The transverse-field Ising model on a ring of 15 with third-neighbour bonds, at Γ = 3

With Pauli matrices on 15 sites, H = C − Γ Σ Xᵢ and C = Σ J ZᵢZⱼ over 30 bonds:
J = 2 on 1–2, 1–15, 2–3, 3–4, 4–5, 5–6, 6–7, 7–8, 8–9, 9–10, 10–11, 11–12, 12–13, 13–14, 14–15
J = −1 on 1–4, 1–13, 2–5, 2–14, 3–6, 3–15, 4–7, 5–8, 6–9, 7–10, 8–11, 9–12, 10–13, 11–14, 12–15
Bound the lowest energy E₀.

Bounds are rounded outwards (lower ones down, upper ones up), and the values g(b) are rounded down before they are summed. Errors come from the printed bounds.

C is least, −25, in 6 configurations, such as {1,4,7,10,13} down, which frustrates 2–3, 5–6, 8–9, 11–12, 14–15. So −25 − 15×3 = −70 ≤ E₀ ≤ −45, the energy with every X = 1. Give each site half of its bonds' energy, of size at most ½Σ|J|. Xᵢ anticommutes with that, so E₀ ≥ −15×√(3² + 3²) ≥ −63.640. That ignores frustration. Sharing out only 0.65C, and bounding the rest by C's minimum, E₀ ≥ −0.35×25 − 15×√(3² + 1.95²) ≥ −62.421.

No off-diagonal element is positive, so E₀ ≥ min Hψ/ψ over configurations, for any ψ > 0 (Barta). Take ψ = r^(C/2) with r = 0.864. If flipping site i raises C by 2bᵢ, then Hψ/ψ = Σ g(bᵢ) with g(b) = −b/2 − 3×0.864ᵇ, which is at least −4.248 at b = 6, −3.672 at 4, −3.24 at 2, −3 at 0, −3.019 at −2, −3.384 at −4, −4.212 at −6. The worst configuration at each value of C:
C | configurations | down spins of the worst | Hψ/ψ
−25 | 6 | {1,4,7,10,13} | 5g(6) + 10g(2) ≥ −53.64
−21 | 400 | {1,2,4,7,10,13} | 5g(6) + 7g(2) + 2g(0) + g(−2) ≥ −52.939
−17 | 930 | {1,2,4,7,8,10,13} | 5g(6) + 5g(2) + 2g(0) + 3g(−2) ≥ −52.497
−13 | 2220 | {1,3,4,6,9,11} | 4g(6) + 2g(4) + g(2) + 6g(0) + 2g(−4) ≥ −52.344
−9 | 3150 | {1,2,4,5,7,8,10,11} | 3g(6) + 6g(2) + 4g(0) + 2g(−6) ≥ −52.608
−5 | 5460 | {1,2,4,7,9,10} | 4g(6) + 2g(2) + 4g(0) + 2g(−2) + 2g(−4) + g(−6) ≥ −52.49
−1 | 6120 | {1,2,3,5,8,10,11} | 3g(6) + g(4) + g(2) + 4g(0) + 3g(−2) + g(−4) + 2g(−6) ≥ −52.521
3 | 4780 | {1,2,3,4,7,10} | g(6) + g(4) + 4g(2) + 4g(0) + g(−2) + g(−4) + 3g(−6) ≥ −51.919
7 | 4470 | {1,2,3,4,7,9,10} | 2g(6) + 2g(2) + 4g(0) + 2g(−2) + 2g(−4) + 3g(−6) ≥ −52.418
11 | 3180 | {1,2,3,8,9,11} | g(6) + g(4) + g(2) + 4g(0) + 3g(−2) + g(−4) + 4g(−6) ≥ −52.449
15 | 1302 | {1,2,3,4,10} | 3g(2) + 4g(0) + 2g(−2) + 2g(−4) + 4g(−6) ≥ −51.374
19 | 600 | {1,2,3,4,9,10} | 2g(2) + 4g(0) + 2g(−2) + 2g(−4) + 5g(−6) ≥ −52.346
23 | 150 | {1,2,3,4,9,10,11} | 6g(0) + 2g(−2) + 7g(−6) ≥ −53.522
So Barta's bound is E₀ ≥ −53.64.

The eigenvector certifies −50.97408 ≤ E₀ ≤ −50.97407. It has mean X ≈ 0.88, and weight ≈ 0.0061 on the 6 minima of C. Optimized Barta and Rayleigh bounds, with sizes counted after symmetry, and errors from that upper end relative to the 5.97407 that it gains below −45:
  log ψ ∝ C (1 parameter): −53.612 (44%) and −50.867 (1.8%)
  a weight per bond (2 parameters): −53.257 (38%) and −50.882 (1.5%)
  + ZᵢZⱼ at distance 2 (5 parameters): −51.762 (13%) and −50.9676 (0.11%)
  + all ZᵢZⱼ (7 parameters): −51.625 (11%) and −50.9701 (0.066%)
  + any function of each bᵢ (10 parameters): −51.187 (3.6%) and −50.9733 (0.013%)
Minimizing ⟨H⟩ subject only to ⟨O†O⟩ ≥ 0 needs no enumeration. It gives −51.584 (10%; 22 moments) with O spanned by 1 and single Paulis, −51.584 (10%; 52 moments) with bond ZZ too and −51.017 (0.72%; 368 moments, 1 s) with all bond strings.

The two simple lower bounds at other fields, each retuned, with wC shared out among the sites and the rest bounded by C's minimum:
Γ | w | anticommutation ≥ | r | Barta ≥ | E₀ ≤
0.25 | 0.05 | −28.13 | 0.581 | −25.90 | −25.18
1 | 0.2 | −37.50 | 0.735 | −31.20 | −28.33
10 | 1 | −156.61 | 0.9522 | −152.98 | −151.86